Ground state of 3 logarithmic charges on the interval (0, 1) beside 2 fixed charges

3 classical unit charges move on the interval (0, 1), with the pair energy −ln|x − x′|. Each also has the energy U(x) = −(1/2) ln|x| − (1/2) ln|x − 1|, from a charge 1/2 fixed at 0 and a charge 1/2 fixed at 1. Find the lowest energy E₀, and how close small clusters come to it from below.

Bounds are rounded outwards (lower ones down, upper ones up). Gaps come from the printed bounds.

With the order fixed, every term is convex, so the energy lies above its tangent plane and a stationary point is that sector's minimum. Following Stieltjes, let y = Π(x − x_i). The force on x_i from the other mobile charges is y″/(2y′), and must equal U′ = −(1/2)/x − (1/2)/(x − 1). So (x² − x)y″ + (2x − 1)y′ vanishes at all 3 zeros of y, and is a multiple of y. The leading power fixes the factor as 12.

The operator acts as x ↦ 2x − 1, x² ↦ 6x² − 4x, x³ ↦ 12x³ − 9x². Matching powers from the top, each coefficient is the one before times −3/2, −2/5, −1/12, so y is proportional to the shifted Jacobi polynomial 20x³ − 30x² + 12x − 1, with zeros at 0.113, 0.5, 0.887.

The energy needs only symmetric functions. The discriminant Π(x_i − x_j)² is 2⁻⁴·3³·5⁻³, while |y(0)| = 2⁻²·5⁻¹ and |y(1)| = 2⁻²·5⁻¹. So
E₀ = 4 ln 2 − 1.5 ln 3 + 2.5 ln 5,
which lies between 5.148265 and 5.148266.

Cluster bounds, for comparison. Averaging over all subsets of m charges, E is 6/(m(m − 1)) times the mean energy of a subset in the weaker field tU, with t = (m − 1)/2. The same equation gives a subset's minimum. The last column is the gap per pair, relative to the unit coupling.
m | t | polynomial | best positions | minimum | factor | lower bound | gap
2 | 1/2 | 8x² − 8x + 1 | 0.146, 0.854 | 1.38629 | 3 | 4.158 | 33%